Magnetization curves of an Ising model on the maple-leaf lattice, with J₁, J₁′, J₁″, J₂ and J₃

The infinite maple-leaf lattice consists of the integer points (x, y) with x + 3y not divisible by 7, with metric R² = x² + xy + y². Each site has a spin σ = ±1, and H = Σ J σᵢσⱼ, counting each pair once, with couplings labelled by symmetry class.

class | R² | example | pairs per site
1 | 1 | (1,0) to (2,0) | 1
1′ | 1 | (1,0) to (0,1) | 1
1″ | 1 | (0,1) to (1,1) | 1/2
2 | 3 | (−1,0) to (0,1) | 1
3 | 4 | (1,0) to (3,0) | 1

Bound the least energy per site E₀ at each magnetization M from 0 to 1, for (J₁, J₁′, J₁″, J₂, J₃) = (8, 2, 5, 1, 1), (5, 4, 4, 3, 2), (12, 13, 3, 2, −6), (8, 9, 6, 5, 1) and (8, 8, 6, 1, 2).

With spatial averages M = ⟨σ⟩ and C = ⟨σᵢσⱼ⟩, the energy per site is E = J₁C₁ + J₁′C₁′ + (1/2)J₁″C₁″ + J₂C₂ + J₃C₃. An inequality that holds in every state of a small cluster can be averaged over all the cluster's symmetry images. That makes it a linear constraint on these moments in any configuration, periodic or not. Below, a, b, c, … are the values on a cluster's sites, in order, and brackets give the classes of their pairs. Coexisting domains of two structures attain the chord between their points (M, E). Kanamori's method proves a chord to be E₀ by writing E minus the chord as a sum of nonnegative terms.

For (8, 2, 5, 1, 1), E = 8C₁ + 2C₁′ + (5/2)C₁″ + C₂ + C₃. A search of periodic cells suggests these structures, with moments (M, C₁, C₁′, C₁″, C₂, C₃):
I: σ = −1 only where 2x − y ≡ 1, 4, 5, 9, 10, 13 mod 14 (12-site cell); (0, −1/3, −1/3, −1/3, −1/3, −1/3); E = −29/6
II: σ = −1 only where 2x − y ≡ 1, 4, 5, 9, 10 mod 14 (12-site cell); (1/6, −1/3, 0, −2/3, 0, −1/3); E = −14/3
III: σ = −1 only where x − y ≡ 0 mod 3 (18-site cell); (1/3, −1/3, −1/3, −1/3, 1, −1/3); E = −7/2
IV: σ = −1 only at (0,−1), (2,0), (0,1), (3,1), (5,1), (0,4), with periods (6,−2), (2,4) (24-site cell); (1/2, 0, 0, 0, 0, 0); E = 0
V: σ = +1 everywhere; (1, 1, 1, 1, 1, 1); E = 29/2

On the right triangle a (0,1), b (1,1), c (0,3) [ab in class 1″; bc in 2; ac in 3], ⟨(a+b+c)²⟩ = 3 + 2C₁″ + 2C₂ + 2C₃ ≥ 1, as the sum is odd, so L₁ = 1 + C₁″ + C₂ + C₃ ≥ 0.
On the equilateral triangle a (1,0), b (0,1), c (1,1) [ac in 1; ab in 1′; bc in 1″], (a+b+c)² ≥ 1 gives L₂ = 1 + C₁ + C₁′ + C₁″ ≥ 0.
On (1,0), (2,0), (1,1) [all pairs in class 1], (a+b+c)² ≥ 1 gives L₃ = 1 + 3C₁ ≥ 0.
On a (1,−1), b (1,0), c (0,1), d (1,1) [bd in 1; ab, bc in 1′; cd in 1″; ac in 2; ad in 3], ⟨(a+b+c+d−1)²⟩ = 5 − 8M + 2C₁ + 4C₁′ + 2C₁″ + 2C₂ + 2C₃ ≥ 1, so L₄ = 2 − 4M + C₁ + 2C₁′ + C₁″ + C₂ + C₃ ≥ 0.
Chord I–II is exact, as E − (M − 29/6) = (3/4)L₁ + (3/2)L₂ + (25/12)L₃ + (1/4)L₄ ≥ 0.
On (0,1), (1,1) [in class 1″], L₅ = ⟨(1−a)(1−b)⟩ = 1 − 2M + C₁″ ≥ 0.
Chord II–III is exact, as E − (7M − 35/6) = (7/3)L₃ + L₄ + (3/2)L₅ ≥ 0.
On (1,0), (2,0) [in class 1], L₆ = ⟨(1−a)(1−b)⟩ = 1 − 2M + C₁ ≥ 0.
Chord III–IV is exact, as E − (21M − 21/2) = L₄ + (3/2)L₅ + 7L₆ ≥ 0.
On (1,0), (3,0) [in class 3], L₇ = ⟨(1−a)(1−b)⟩ = 1 − 2M + C₃ ≥ 0.
On (−1,0), (0,1) [in class 2], L₈ = ⟨(1−a)(1−b)⟩ = 1 − 2M + C₂ ≥ 0.
On (1,0), (0,1) [in class 1′], L₉ = ⟨(1−a)(1−b)⟩ = 1 − 2M + C₁′ ≥ 0.
Chord IV–V is exact, as E − (29M − 29/2) = (5/2)L₅ + 8L₆ + L₇ + L₈ + 2L₉ ≥ 0.

So in a field, with energy E − hM, M = 0 for 0 < h < 1, M = 1/6 for 1 < h < 7, M = 1/3 for 7 < h < 21, M = 1/2 for 21 < h < 29 and M = 1 for h > 29. A linear program at fixed M also bounds E₀, starting from the range that the one-site moment leaves each term alone (Fréchet's inequalities). The table gives its bound at the M of I, II, III and IV as larger clusters are admitted, and the worst gap there, relative to the 46/9 by which III beats a random arrangement with the same M, which has E = 29/18.

M | 0 | 1/6 | 1/3 | 1/2 | gap
each term alone (Fréchet) | −29/2 | −29/3 | −29/6 | 0 | 189%
plus L on ≤ 3 sites | −31/6 | −5 | −29/6 | 0 | 26%
plus L on ≤ 4 sites | −29/6 | −14/3 | −7/2 | 0 | 0

For (5, 4, 4, 3, 2), E = 5C₁ + 4C₁′ + 2C₁″ + 3C₂ + 2C₃. The candidates are:
I: M = 0, E = −16/3
VI: σ = −1 only where 2x − y ≡ 2, 5 mod 7 (6-site cell); (1/3, −1/3, −1/3, 1, −1/3, −1/3); E = −8/3
IV: M = 1/2, E = 0
V: M = 1, E = 16

On (1,−1), (−1,0), (0,1) [all pairs in class 2], (a+b+c)² ≥ 1 gives L₁₀ = 1 + 3C₂ ≥ 0.
Chord I–VI is exact, as E − (8M − 16/3) = L₃ + 2L₄ + (1/3)L₁₀ ≥ 0.
Chord VI–IV is exact, as E − (16M − 8) = 2L₄ + 3L₆ + L₈ ≥ 0.
Chord IV–V is exact, as E − (32M − 16) = 2L₅ + 5L₆ + 2L₇ + 3L₈ + 4L₉ ≥ 0.
So M = 0 for 0 < h < 8, M = 1/3 for 8 < h < 16, M = 1/2 for 16 < h < 32 and M = 1 for h > 32. At M = 0 the linear program's bound, with Fréchet's inequalities always kept, drops from −16/3 to −22/3 without L₃, −8 without L₄ and −6 without L₁₀. No other single L matters there.

For (12, 13, 3, 2, −6), E = 12C₁ + 13C₁′ + (3/2)C₁″ + 2C₂ − 6C₃. The candidates are:
VII: σ = −1 only where 2x − y ≡ 1, 2, 5, 6, 10, 11 mod 14 (12-site cell); (0, −1/3, −1, 1/3, 1, 1/3); E = −33/2
VIII: σ = −1 only where x − 4y ≡ 1, 2, 8, 10, 11, 13, 19, 20 mod 21 (18-site cell); (1/9, −1/3, −7/9, 5/9, 5/9, 5/9); E = −31/2
IX: σ = −1 only where x − 4y ≡ 1, 3, 4, 6, 12, 16 mod 21 (18-site cell); (1/3, −1/3, −1/3, 1, 1, 1); E = −65/6
X: σ = −1 only at (0,−1), (2,−1), (0,1), (2,1), (0,3), (0,5), with periods (6,−2), (2,4) (24-site cell); (1/2, 0, 0, 0, 0, 1); E = −6
V: M = 1, E = 45/2

On (1,0), (2,0), (3,0) [ab in 1; bc in 1′; ac in 3], (b+c−a)² ≥ 1 gives L₁₁ = 1 − C₁ + C₁′ − C₃ ≥ 0.
On (1,0), (−1,1), (0,1) [ac, bc in 1′; ab in 2], (a+b+c)² ≥ 1 gives L₁₂ = 1 + 2C₁′ + C₂ ≥ 0.
On a (1,0), b (2,0), c (0,1), d (1,1), e (0,2), add these lines, whose means follow the arrows:
  −(a + c + d + e) → −4M
  ab + ad + ce → 3C₁
  ac + de → 2C₁′
  cd → C₁″
  −be → −C₃
Over 2⁵ states the least sum is −3, so L₁₃ = 3 − 4M + 3C₁ + 2C₁′ + C₁″ − C₃ ≥ 0.
Chord VII–VIII is exact, as E − (9M − 33/2) = 4L₃ + (3/2)L₉ + (9/2)L₁₁ + 2L₁₂ + (3/2)L₁₃ ≥ 0.
On the sites of L₄, ⟨(a+b+c−d−1)²⟩ = 5 − 4M − 2C₁ + 4C₁′ − 2C₁″ + 2C₂ − 2C₃ ≥ 1, so L₁₄ = 2 − 2M − C₁ + 2C₁′ − C₁″ + C₂ − C₃ ≥ 0.
Chord VIII–IX is exact, as E − (21M − 107/6) = (4/3)L₃ + (3/2)L₉ + (1/2)L₁₁ + (7/2)L₁₃ + 2L₁₄ ≥ 0.
Chord IX–X is exact, as E − (29M − 41/2) = (7/2)L₆ + 2L₉ + (7/2)L₁₃ + 2L₁₄ + (1/2)(1 − C₃) ≥ 0.
Chord X–V is exact, as E − (57M − 69/2) = (7/2)L₅ + 14L₆ + 9L₉ + 2L₁₄ + 4(1 − C₃) ≥ 0.
So M = 0 for 0 < h < 9, M = 1/9 for 9 < h < 21, M = 1/3 for 21 < h < 29, M = 1/2 for 29 < h < 57 and M = 1 for h > 57. At M = 0 the linear program's bound drops from −33/2 to −37/2 without L₃, −18 without L₁₁ and −107/6 without L₁₂. No other single L matters there.

For (8, 9, 6, 5, 1), E = 8C₁ + 9C₁′ + 3C₁″ + 5C₂ + C₃. The candidates are:
I: M = 0, E = −26/3
XI: σ = −1 only where x − 4y ≡ 1, 3, 9, 10, 11, 12, 18, 20 mod 21 (18-site cell); (1/9, −1/3, −1/3, −1/3, −1/3, 1/9); E = −74/9
XII: σ = −1 only where 2x − y ≡ 1, 5, 9, 13 mod 14 (12-site cell); (1/3, −1/3, −1/3, 1/3, −1/3, 1/3); E = −6
XIII: σ = −1 only at (2,−2), (4,−2), (−2,−1), (0,−1), (2,0), (−2,1), (0,1), (3,1), (−1,3), (2,3), (4,3), (0,4), with periods (7,0), (0,7) (42-site cell); (3/7, −1/7, −1/7, −1/7, −1/7, 3/7); E = −22/7
IV: M = 1/2, E = 0
V: M = 1, E = 26

Chord I–XI is exact, as E − (4M − 26/3) = 2L₂ + (5/3)L₃ + L₄ + (1/2)L₁₀ + (5/2)L₁₂ ≥ 0.
On a (1,0), b (2,0), c (0,1), d (1,1), e (2,1), f (0,2), add:
  −(a + b + c + d + e + f) → −6M
  ab + ad + bd + cf → 4C₁
  ac + de + df → 3C₁′
  be + cd → 2C₁″
  ef → C₂
Over 2⁶ states the least sum is −4, so L₁₅ = 4 − 6M + 4C₁ + 3C₁′ + 2C₁″ + C₂ ≥ 0.
Chord XI–XII is exact, as E − (10M − 28/3) = L₃ + L₄ + (1/3)L₁₀ + 2L₁₂ + L₁₅ ≥ 0.
Chord XII–XIII is exact, as E − (30M − 16) = 2L₄ + 3L₆ + 3L₈ + 3L₉ + L₁₃ ≥ 0.
Chord XIII–IV is exact, as E − (44M − 22) = L₄ + 2L₅ + 7L₆ + 4L₈ + 7L₉ ≥ 0.
Chord IV–V is exact, as E − (52M − 26) = 3L₅ + 8L₆ + L₇ + 5L₈ + 9L₉ ≥ 0.
So M = 0 for 0 < h < 4, M = 1/9 for 4 < h < 10, M = 1/3 for 10 < h < 30, M = 3/7 for 30 < h < 44, M = 1/2 for 44 < h < 52 and M = 1 for h > 52. At M = 1/3 the linear program's bound drops from −6 to −20/3 without L₄. No other single L matters there.

For (8, 8, 6, 1, 2), E = 8C₁ + 8C₁′ + 3C₁″ + C₂ + 2C₃. The candidates are:
VII: M = 0, E = −8
XIV: σ = −1 only where x − 4y ≡ 1, 3, 6, 9, 12, 15, 18, 20 mod 21 (18-site cell); (1/9, −1/3, −7/9, 1/9, 5/9, 1/9); E = −70/9
XV: σ = −1 only where x − 4y ≡ 1, 3, 4, 10, 11, 13, 17, 20, 23, 26, 29, 32 mod 35 (30-site cell); (1/5, −1/3, −3/5, −1/15, 7/15, −1/15); E = −22/3
III: M = 1/3, E = −6
IV: M = 1/2, E = 0
V: M = 1, E = 22

On the sites of L₁₁, (a+b+c)² ≥ 1 gives L₁₆ = 1 + C₁ + C₁′ + C₃ ≥ 0.
Chord VII–XIV is exact, as E − (2M − 8) = 3L₂ + L₃ + L₉ + L₁₂ + 2L₁₆ ≥ 0.
On a (1,0), b (2,0), c (0,1), d (1,1), e (2,1), f (0,2), g (2,2), k (0,3), l (1,3), add:
  −l − 2(f + g + k) − 3(a + b + c + e) − 5d → −24M
  4bd + 3(ab + ad) + 2cf → 12C₁
  6ac + 4(de + eg + fk) + 3df + 2kl + gl → 24C₁′
  3(be + cd) → 6C₁″
  2(dg + dk) + ef + fl → 6C₂
  2ck + bf → 3C₃
  3bc − 3ae → 0, in a further class 2′, with R² = 3
  2bg − 2ce → 0, in a further class 3′, with R² = 4
  cg − bl → 0, in a further class 4, with R² = 7
Over 2⁹ states the least sum is −21, so L₁₇ = 7 − 8M + 4C₁ + 8C₁′ + 2C₁″ + 2C₂ + C₃ ≥ 0.
Chord XIV–XV is exact, as E − (5M − 25/3) = 2L₂ + (5/6)L₃ + (1/2)L₉ + (3/2)L₁₆ + (1/2)L₁₇ ≥ 0.
Chord XV–III is exact, as E − (10M − 28/3) = 2L₂ + (4/3)L₃ + L₄ + 3L₉ + L₁₆ ≥ 0.
Chord III–IV is exact, as E − (36M − 18) = L₄ + 2L₅ + 7L₆ + L₇ + 6L₉ ≥ 0.
Chord IV–V is exact, as E − (44M − 22) = 3L₅ + 8L₆ + 2L₇ + L₈ + 8L₉ ≥ 0.
So M = 0 for 0 < h < 2, M = 1/9 for 2 < h < 5, M = 1/5 for 5 < h < 10, M = 1/3 for 10 < h < 36, M = 1/2 for 36 < h < 44 and M = 1 for h > 44.

The searches whose results were kept took 0.3 s, with candidate clusters and inequalities already listed.